Whole electrons as constraints: HBCH as the B–C bond stretches, (7e, 8o)

The model geometry is linear, with these bond lengths in Å: B–C 1.36; B–H1 1.19; C–H2 1.08. From there B–C is set to r = 1.36, 2.7, 3.4 and 4.4 Å, the pieces moving rigidly. At each point H is the Coulomb Hamiltonian of 7 electrons in the 8 active orbitals of a ²B₂ CASSCF/cc-pVDZ solution, with 3 inner orbitals (3 a₁) kept full. This finite model is defined by its integrals in double precision, and its lower bounds say nothing about the continuum.

The active orbitals are rotated to diagonalize their Löwdin population on one side of the bond, A (B and H1), assigned to A if that exceeds ½, and made natural within each side. At 4.4 Å, A has orbitals 1, 2, 3, 4 and 5 of these (C2v labels):
1 (a₁): σ(B–H1); H1 1s 51%, B 2p 31%
2 (a₁): σ on B; B 2s 69%, B 2p 30%
3 (b₁): B 2pπ
4 (b₂): B 2pπ
5 (a₁): σ*(B–H1); H1 1s 48%, B 2p 36%
6 (a₁): σ on C; C 2s 71%, C 2p 29%
7 (b₂): C 2pπ
8 (b₁): C 2pπ

E(r) is H's lowest doublet eigenvalue, in millihartree (mEh) from −63.680 hartree, and the stretching energy is E(4.4 Å) − E(1.36 Å). Do the density-matrix lower bounds share out fractions of an electron, and what does it buy to forbid that?

Energy bounds are rounded outwards (lower ones down, upper ones up). The gaps and percentages that follow come from the printed numbers.

⟨H⟩ is linear in the one- and two-electron density matrices (the moments), so its minimum under conditions that every state obeys is a lower bound, here certified in interval arithmetic. The minimizing moments are called the optimum. With annihilators a, occupations n = a†a and their total N, ⟨B†B⟩ ≥ 0 for any linear combination B of monomials aa (D), a†a† (Q) or a†a (G). For aaa (T1) or a†aa (T2), the three-electron terms cancel in ⟨B†B + BB†⟩ ≥ 0. With S_z = S = 1/2, the sum rules are ⟨X(N↑ − 4)⟩ = ⟨X(N↓ − 3)⟩ = ⟨XS₊⟩ = 0 for X = 1 or a†a.

A count K, meaning a sum of occupations with integer coefficients, has integer eigenvalues, so ⟨(K − j)(K − j − 1)⟩ ≥ 0 for every whole j. This cut is linear in the moments. It says that if ⟨K⟩ has the fractional part f, then K's variance is at least f(1 − f), where G only asks for 0.

Full CI gives a numerically exact trial state Ψ, and a stretching energy of 215.647 mEh. Each lower bound below is followed by its gap to the trial energy, as a share of that. N_A counts the active electrons on A, and is listed by its mean and variance (rounded and uncertified).
r | E ≤ | N_A in Ψ | E ≥ by DQG | its N_A | E ≥ by DQG+T1+T2 | its N_A
1.36 Å | −0.047 | 4.143, 0.756 | −17.84 (8.3%) | 4.140, 0.710 | −0.534 (0.23%) | 4.143, 0.752
2.7 Å | 248.717 | 3.967, 0.114 | 233.37 (7.1%) | 3.952, 0.106 | 247.739 (0.45%) | 3.965, 0.113
3.4 Å | 221.074 | 4.001, 0.002 | 217.52 (1.6%) | 4.002, 0.003 | 221.060 (0.0065%) | 4.001, 0.002
4.4 Å | 215.600 | 4.000, 0.000 | 212.84 (1.3%) | 4.000, 0.001 | 215.596 (0.0019%) | 4.000, 0.000
At 4.4 Å neither optimum clearly breaks the cut for N_A, but other counts can still be too sharp.

At 4.4 Å, Ψ has the leading weights |22000210⟩ 0.885, |20200210⟩ 0.036, |20020210⟩ 0.036, |22000012⟩ 0.031 (digits are occupations), and the mean occupations 1.98, 1.85, 0.08, 0.08, 0.02, 1.93, 1.00, 0.07. The DQG optimum has 1.98, 1.83, 0.09, 0.09, 0.02, 1.93, 1.00, 0.07. A search over coefficients 0 and ±1 now adds, at first one at a time, cuts that are violated by over 0.001 (n with no arrow counts both spins). Each line describes the optimum under the cuts above it, only the first few are shown, and a sum marked ≈ was taken before rounding. From DQG, each line's cut is the best of up to six tried.

From DQG, where E ≥ 212.84:
K = n₂ + n₃↑ + n₄ + n₆ + n₈↓ − n₇ has the mean 2.924 and the variance 0.052, below 0.924×0.076 = 0.070 (in Ψ, 2.928 and 0.071). Imposing ⟨(K − 2)(K − 3)⟩ ≥ 0 gives E ≥ 212.88, with 1.4% of the gap closed.
K = n₂↑ + n₆ + n₇ + n₈ − n₁ − n₅ has the mean 1.919 and the variance 0.062, below 0.919×0.081 = 0.074 (in Ψ, 1.923 and 0.075). Imposing ⟨(K − 1)(K − 2)⟩ ≥ 0 gives E ≥ 212.97, with 4.7% of the gap closed so far.
K = n₁ + n₂ + n₃ + n₄ + n₅ − n₆↑ − n₇ − n₈ has the mean 1.963 and the variance 0.021, below 0.963×0.037 = 0.036 (in Ψ, 1.967 and 0.033). Imposing ⟨(K − 1)(K − 2)⟩ ≥ 0 gives E ≥ 213.14, with 11% of the gap closed so far.
K = n₂↑ + n₆↓ + n₈↑ − n₆↑ − n₇↓ − n₈↓ has the mean 0.9083 and the variance 0.0746, below 0.9083×0.0917 = 0.0833 (in Ψ, 0.9235 and 0.0709). Imposing ⟨K(K − 1)⟩ ≥ 0 gives E ≥ 213.15, with 11% of the gap closed so far.
K = n₆↓ + n₈↓ − n₂↑ has the mean 0.0807 and the variance 0.0662, below 0.0807×0.9193 = 0.0742 (in Ψ, 0.0764 and 0.0706). Imposing ⟨K(K − 1)⟩ ≥ 0 gives E ≥ 213.24, with 14% of the gap closed so far.

At 2.7 Å, the orbitals are 1 [σ(B–H1), a₁], 2 [B 2pπ, b₁], 3 [σ on B, a₁], 4 [σ*(B–H1), a₁], 5 [partly outer π, b₂], 6 [σ on C, a₁], 7 [C 2pπ, b₂] and 8 [C 2pπ, b₁], with the first 5 on A. Ψ has the leading weights |21100111⟩ 0.858, |21000211⟩ 0.065, |21200011⟩ 0.033, |20100112⟩ 0.0065, and the mean occupations 1.97, 0.99, 0.97, 0.02, 0.01, 1.04, 1.00, 0.99. The DQG optimum has 1.96, 0.90, 1.04, 0.03, 0.02, 1.08, 0.99, 0.97.

From DQG, where E ≥ 233.37:
K = n₁↓ + n₂ + n₅↓ + n₈ has the mean 0.981 + 0.900 + 0.008 + 0.974 ≈ 2.863 and, from its terms' variances and covariances, the variance 0.019 + 0.125 + 0.008 + 0.057 + 2(−0.008 − 0.008 + 0.003 − 0.003 − 0.071 + 0.001) ≈ 0.037, below 0.863×0.137 = 0.118 (in Ψ, 2.979 and 0.033). Imposing ⟨(K − 2)(K − 3)⟩ ≥ 0 gives E ≥ 233.60, with 1.5% of the gap closed.
K = n₃ + n₄↑ + n₆ has the mean 2.148 and the variance 0.105, below 0.148×0.852 = 0.126 (in Ψ, 2.021 and 0.035). Imposing ⟨(K − 2)(K − 3)⟩ ≥ 0 gains next to nothing.
K = n₁↑ + n₂↑ + n₄↑ + n₅↓ has the mean 1.272 and the variance 0.188, below 0.272×0.728 = 0.198 (in Ψ, 1.335 and 0.226). Imposing ⟨(K − 1)(K − 2)⟩ ≥ 0 gives E ≥ 233.69, with 2.1% of the gap closed so far.

The lower bounds after up to 83 such cuts each (at most 12 a round), with the share of each gap that the cut for N_A alone closes, and that all of them close (– if the search found none violated by over 0.001 at the start, or there was no gap):
r | DQG and cuts | N_A alone | all cuts | DQG+T1+T2 and cuts | N_A alone | all cuts
1.36 Å | −17.68 (8.2%) | – | 0.9% | −0.534 (0.23%) | – | –
2.7 Å | 233.83 (6.9%) | – | 3.0% | 247.739 (0.45%) | – | –
3.4 Å | 218.33 (1.3%) | – | 23% | 221.060 (0.0065%) | – | –
4.4 Å | 213.684 (0.89%) | – | 31% | 215.596 (0.0019%) | – | –

At 4.4 Å, DQG with cuts (49 s, the whole search included) is still looser than DQG+T1+T2 without (14 s). In this orbital space the stretching energy is at least 212.84 − (−0.047) = 212.887 mEh by DQG, and at least 215.596 − (−0.047) = 215.643 by DQG+T1+T2.